A strict-correlation bound on the ground state of three electrons hopping on 10 sites of a Lieb lattice

A finite lattice model has three spin-½ electrons, at most two per site. The sites are A (3,0), B (0,1), C (1,1), D (2,1), E (3,1), F (4,1), G (1,2), H (3,2), J (3,3), K (3,4):

        A
  B C D E F
    G   H
        J
        K

The Coulomb pair energy 100/r is rounded to w = 100, 71, 50, 45, 35, 33, 32, 28, 25, 24 at squared distances r² = 1, 2, 4, 5, 8, 9, 10, 13, 16, 18. A pair on one site has w = 200. A trap 5r² around D gives the rounded site energies v = A 10, B 20, C 5, D 0, E 5, F 20, G 10, H 10, J 25, K 50. With n_i counting the particles on site i, the Hamiltonian is Ĥ = T + Σ v_i n_i + W, where W is the total repulsion and T hops with amplitude −t = −10 along the bonds AE, BC, CD, CG, DE, EF, EH, HJ, JK. E₀ is its lowest eigenvalue.

Bounds are rounded outwards (lower ones down, upper ones up). Gaps come from the printed numbers.

The pair energies are
    A   B   C   D   E   F   G   H   J   K
A 200  32  45  71 100  71  35  50  33  25
B     200 100  50  33  25  71  32  28  24
C         200 100  50  33 100  45  35  28
D             200 100  50  71  71  45  32
E                 200 100  45 100  50  33
F                     200  32  71  45  32
G                         200  50  45  35
H                             200 100  50
J                                 200 100
K                                     200

Upper bounds. Without hopping, the best configuration (list of occupied sites) is ABJ, with repulsion 32 + 33 + 28 = 93 and site energy 55, so E₀ ≤ 148. A trial vector from diagonalizing 450 states of least |S_z| gives E₀ ≤ 119.92, with ⟨n⟩ = A 0.60, B 0.45, C 0.44, D 0.04, E 0.30, F 0.08, G 0.09, H 0.12, J 0.65, K 0.23. Gaps are relative to the 28.08 that hopping gains.

Lower bounds. For any potential u, Ĥ = (T + Σ (v_i + u_i) n_i) + (W − Σ u_i n_i). The first part describes free fermions, and is at least the sum of its lowest filled levels, which are rounded down here. The second is classical, and is at least its minimum over the 210 configurations.
1. Take u = 0. The filled levels sum to −2·16.29 − 7.45 = −40.03. The classical minimum is 81, at ABK (tied with BFK). So E₀ ≥ 40.97 (gap 281%).
2. Take u = −v, which leaves bare hopping. The filled levels sum to −2·22.09 − 16.29 = −60.47. The classical minimum is 93 + 55 = 148, at ABJ. So E₀ ≥ 87.53 (gap 115%).
3. Take the mean field of the trial occupations, Σ_{j≠i} w_ij ⟨n_j⟩ + 100⟨n_i⟩, rounded and shifted: u = (20, 7, 32, 50, 46, 7, 19, 47, 23, 0). The filled levels sum to 2·16.22 + 20.27 = 52.71. The classical minimum is 111 − 78 = 33, at CEK. So E₀ ≥ 85.71 (gap 122%).
4. Maximize over u, which is Kohn–Sham theory with the strictly correlated functional, and round: u = (35, 26, 50, 64, 57, 31, 47, 49, 24, 0). The filled levels sum to 2·34.01 + 36.46 = 104.48. The classical minimum is 114 − 110 = 4, at ABH (tied with ACJ, AGH, BDF, BEJ, CEJ and CEK). So E₀ ≥ 108.48 (gap 41%).

Before u is rounded, mixtures of the free ground states and of the classical minima share one density, A 0.40, B 0.44, C 0.46, D 0.16, E 0.45, F 0.16, G 0.10, H 0.26, J 0.41, K 0.18 (uncertified; rounding makes them total 3.02). The determinant of the filled levels is itself a trial state, with energy at most 169.2, which is worse than not hopping at all. The gap of 11.44 has two sources: the trial vector lies 6.48 above step 4's sum of levels and 4.96 above its classical minimum. Eight of the vector's likeliest configurations are
configuration | repulsion W | Σu | W − Σu above its minimum | probability
ACJ | 45 + 33 + 35 = 113 | 109 | 0 | 0.179
ABJ | 32 + 33 + 28 = 93 | 85 | 4 | 0.167
BEJ | 33 + 28 + 50 = 111 | 107 | 0 | 0.094
CEJ | 50 + 35 + 50 = 135 | 131 | 0 | 0.080
ACK | 45 + 25 + 28 = 98 | 85 | 9 | 0.054
ABH | 32 + 50 + 32 = 114 | 110 | 0 | 0.045
ABK | 32 + 25 + 24 = 81 | 61 | 16 | 0.042
CEK | 50 + 28 + 33 = 111 | 107 | 0 | 0.041

Changing the hopping, with u optimized anew and each gap relative to that hopping's gain:
t | E₀ ≥, with u = 0 | E₀ ≥, best u | E₀ ≤ | gap
2 | 81.9 | 145.45 | 146.11 | 35%
5 | 68.2 | 134.11 | 138.56 | 47%
10 | 40.9 | 108.48 | 119.92 | 41%
20 | −17.2 | 51.78 | 74.04 | 30%
50 | −196.4 | −123.88 | −84.16 | 17%
200 | −1101.5 | −1019.20 | −969.73 | 4.4%